A wire with seven sharp bends

A hard-walled strip of width 1 has mitred corners. Its centre line comes from infinity, turns 120° left at A, runs 1.5, turns 30° right at B, runs 1.5, turns 105° right at C, runs 2, turns 120° left at D, runs 2.5, turns 135° right at E, runs 2, turns 30° right at F, runs 2, turns 60° left at G, and goes on for ever. Bound the eigenvalues λₙ of −∇² below the continuum's edge π².

Bounds are rounded outwards (lower ones down, upper ones up), and the sector's radius is rounded down. Gaps and binding energies come from the printed numbers.

A 45° sector of radius 2.613 fits into the outer corner at E, out to the inner corner. The first zero of J₄ is below 7.589, so λ₁ ≤ (7.589/2.613)² ≤ 8.436, which is already below the edge.

Let the two leads start 1/4 beyond the first and last inner corners. Cut each lead off. A hard wall at the cut raises the levels. A Robin wall with the coefficient κ = √(t − ε), where t is that lead's threshold, can only lower any level that lies below the energy ε. With ε at the edge, finite elements (Lehmann–Goerisch from below, Ritz from above) bracket the count:

lead kept, in widths | Robin levels ≥ | hard levels ≤ | count | time
0 | 6.839, 7.475, 7.961, 9.287, 9.526, 11.22 | 6.842, 7.940, 8.523, 9.362, 10.49 | 4 to 5 | 0.7 s
1/2 | 6.839, 7.762, 7.980, 9.292, 9.618, 11.03 | 6.842, 7.904, 8.084, 9.315, 10.19 | 4 to 5 | 0.9 s
3/2 | 6.839, 7.838, 8.002, 9.297, 9.690, 10.54 | 6.842, 7.854, 8.013, 9.304, 9.892 | 4 to 5 | 0.9 s

Putting ε at each level gives the lower bounds below, and trial tails that decay at the rate κ give the upper ones. Binding is the edge minus the upper bound.

n | κ | lower | upper | binding/edge | gap/binding
1 | 1.74 | 6.84015 | 6.84064 | 30.7% | 0.016%
2 | 1.421 | 7.8442 | 7.8485 | 20.5% | 0.21%
3 | 1.363 | 8.0061 | 8.0089 | 18.9% | 0.15%
4 | 0.7539 | 9.30053 | 9.30098 | 5.76% | 0.079%
5 | 0.3445 | 9.75063 | 9.75083 | 1.20% | 0.17%

So exactly five levels lie below the edge, and the hard walls miss one. By the same method, a lone bend has its lowest level in [9.8597, 9.8599] at 30°, [9.7195, 9.7199] at 60°, [8.6429, 8.6454] at 105°, [7.9131, 7.9186] at 120° and [6.9769, 6.9784] at 135°. So by the upper bounds λ₁ binds 1.05 times as strongly as the sharpest bend alone. The table gives the trial probabilities (uncertified).

n | AB | BC | CD | DE | EF | FG | both ends
1 | <0.1% | 0.3% | 6.6% | 52.1% | 40.6% | 0.4% | <0.1%
2 | 32.4% | 9.5% | 16.3% | 7.4% | 3.2% | 0.1% | 31.1%
3 | 15.5% | 4.9% | 33.9% | 20.5% | 7.0% | 0.2% | 18.0%
4 | 2.0% | 42.5% | 32.2% | 17.9% | 2.3% | 0.4% | 2.7%
5 | <0.1% | 0.1% | 0.1% | 0.4% | 1.8% | 36.7% | 60.9%